Weighted clusters for a compass-type model on the Cairo pentagonal lattice, K = (1, 1)

Spins 1/2 with Pauli matrices σ = (X, Y, Z) sit on the infinite Cairo pentagonal lattice (the dual of the tiling 3².4.3.4). Its 2D cell has six sites (A1, A2, B1 to B4), and B4(1,−1) is B4 shifted by (1,−1) cells. Each cell's ten bonds form two symmetry classes:
class 1, K₁ = 1: x-bonds A1–B3, A1–B4(1,−1), A2–B1(0,1), A2–B2; y-bonds A1–B1, A1–B2(1,0), A2–B3, A2–B4 (making a connected net)
class 2, K₂ = 1: z-bonds B1–B2, B3–B4(1,0) (making dimers)
H = Σ K σᵞᵢσᵞⱼ counts each bond once. Here γ is the bond's own axis. Bound the ground-state energy per site, e.

Bounds are rounded outwards (lower ones down, upper ones up), and a tiny safety margin can shift even round values. Gaps and percentages come from the printed numbers.

Let k₁, k₂ be the means of ⟨σᵞσᵞ⟩ over each class. Then e = (4/3)k₁ + (1/3)k₂. A symmetry that permutes the bonds' axes permutes X, Y and Z with them, by a rotation that includes time reversal if the permutation is odd. A site's half of its bonds splits by axis into anticommuting sums, with norms (1, 1) at A1 and (0.5, 0.5, 0.5) at B1. Their squares add, so e ≥ −(1/3)√(1² + 1²) − (2/3)√(0.5² + 0.5² + 0.5²) ≥ −1.0488.

Any state bounds e from above. These repeat a unit along the given cell vectors, perhaps with commuting or disjoint gates on top, so that interval arithmetic can evaluate them on the infinite lattice.
optimized unit | repeated by | e ≤
six unentangled spins | (1,0) (0,1) | −0.6666
six spins with 10 commuting gates exp(−iθSᶻSᶻ), one a bond, in local axes | (1,0) (0,1) | −0.8452
one 15-site and one 9-site cluster | (2,−2) (1,1) | −0.8269
one 12-site cluster joined by three 4-site gates | (1,0) (0,2) | −0.8658

For Anderson's cluster bound, spread one cell's total couplings, 8 for k₁ and 2 for k₂, over the matching terms in a cluster, to make an operator W. Averaged over its symmetry copies, ⟨W⟩ = 6e in the ground state, so e ≥ λ/6 for its lowest eigenvalue λ. The weights can be tuned, and other terms added with weights that cancel over equivalent places, since neither changes that average. These are six of 47 clusters tried with tuned weights, each the best trade-off of bound and simplicity in its size range, except IV, picked as a weaker contrast:
I, B1 with its three neighbours: B1, B2, A1, A2(0,−1)
II, a class-1 bond with four of its five neighbours and one further site: A1, B3, B4(1,0), B2(1,0), A2, B4(1,−1), A2(1,0)
III, a pentagon with three of its seven neighbours and one further site: A1, B1, B2, A2, B3, B4(1,0), A1(−1,0), A2(0,−1), B4(0,−1)
IV, A1 with its four neighbours and four further sites: A1, B1, B3, B2(1,0), B4(1,−1), B2, B1(1,0), B3(0,−1), B4(1,0)
V, a pentagon with five of its seven neighbours and one further site: A1, B1, B2, A2, B3, B4(1,0), A1(−1,0), A2(0,−1), B4(0,−1), B4, B4(1,−1)
VI, A1 with its four neighbours and eight further sites: A1, B1, B3, B2(1,0), B4(1,−1), B2, B1(1,0), B3(0,−1), B4(1,0), A2, A2(1,0), A2(0,−1), A2(1,−1)

The table has certified lower bounds on e, with the number of free weights in brackets. The gap is from a row's best bound to the best trial state's energy, relative to that energy's magnitude, 0.8658.
cluster | sites | bonds by class | equal weights | tuned weights | added pair terms | added four-site terms | gap | seconds
I | 4 | 2+1 | −1.0001 | none free | none free | none free | 16% | <0.1
II | 7 | 6+1 | −1.0213 | −0.9775 (5) | −0.9775 (35) | not run | 13% | 0.2
III | 9 | 8+2 | −0.9684 | −0.9465 (4) | −0.9465 (28) | not run | 9.3% | 0.4
IV | 9 | 4+4 | −1.0561 | none free | −1.0561 (7) | not run | 22% | <0.1
V | 11 | 10+2 | −1.0039 | −0.9360 (5) | −0.9360 (43) | not run | 8.1% | 3
VI | 13 | 12+4 | −0.9638 | −0.9217 (2) | −0.9217 (20) | not run | 6.5% | 16
On VI, tuned weights close 43% of the gap from −0.9638 and added pair terms none. The 7 sites of II beat the 9 of IV by 0.0786.

Number the sites of VI from 1 to 13. Each row's terms share its weight evenly.
for | terms | equal weight | mean in a ground state of that W | tuned weight
k₁ | 1–2, 1–3, 1–4, 1–5 | 8/3 | −0.567 | 4.8
k₁ | 2–12, 3–10, 4–11, 5–13 | 8/3 | −0.522 | 2.6
k₁ | 6–10, 7–13, 8–12, 9–11 | 8/3 | −0.767 | 0.6
k₂ | 2–6, 3–9, 4–7, 5–8 | 2 | −0.417 | 2
Equal weights let k₁ be −0.767 on 6–10 but −0.522 on the equivalent 2–12. Tuning gives these two terms the weights 0.15 and 0.65, and both means become −0.578 in a mixture of the tuned W's lowest states. With these rounded weights, interval Cholesky factorization proves W ≥ −5.5300, so e ≥ −0.9217.

So −0.9217 ≤ e ≤ −0.8658, which is 0.1992 to 0.2551 below the unentangled state's −0.6666. Diagonalizing 12 sites with periods (1,1) (1,−1) gives an uncertified −0.8965.
uncertified mean | optimum of cluster VI | best trial state | difference × coefficient in e
k₁ | −0.5779 | −0.5418 | 0.0481
k₂ | −0.4531 | −0.4303 | 0.0076
The last column adds up to 0.0557, which differs from cluster VI's gap of 0.0559 owing to rounding.

Retuning cluster V, without added terms, at other values of K₂ gives these bounds, beside its uncertified means:
K₂ | e ≥ | k₁ | k₂
0.25 | −0.8535 | −0.63 | −0.16
0.5 | −0.8727 | −0.62 | −0.29
0.75 | −0.9009 | −0.60 | −0.38
1.25 | −0.9765 | −0.57 | −0.51
1.5 | −1.0215 | −0.55 | −0.56
2 | −1.1225 | −0.52 | −0.64
Used as a trial state at another K₂, the original ground state has energy e + ((1/3)k₂)(K₂ − 1), which can't be below that row's bound. Since e ≤ −0.8658, K₂ = 2 gives k₂ ≥ (−1.1225 + 0.8658)/(1/3) ≥ −0.771 and K₂ = 0.25 gives k₂ ≤ (−0.8535 + 0.8658)/(−0.25) ≤ −0.049.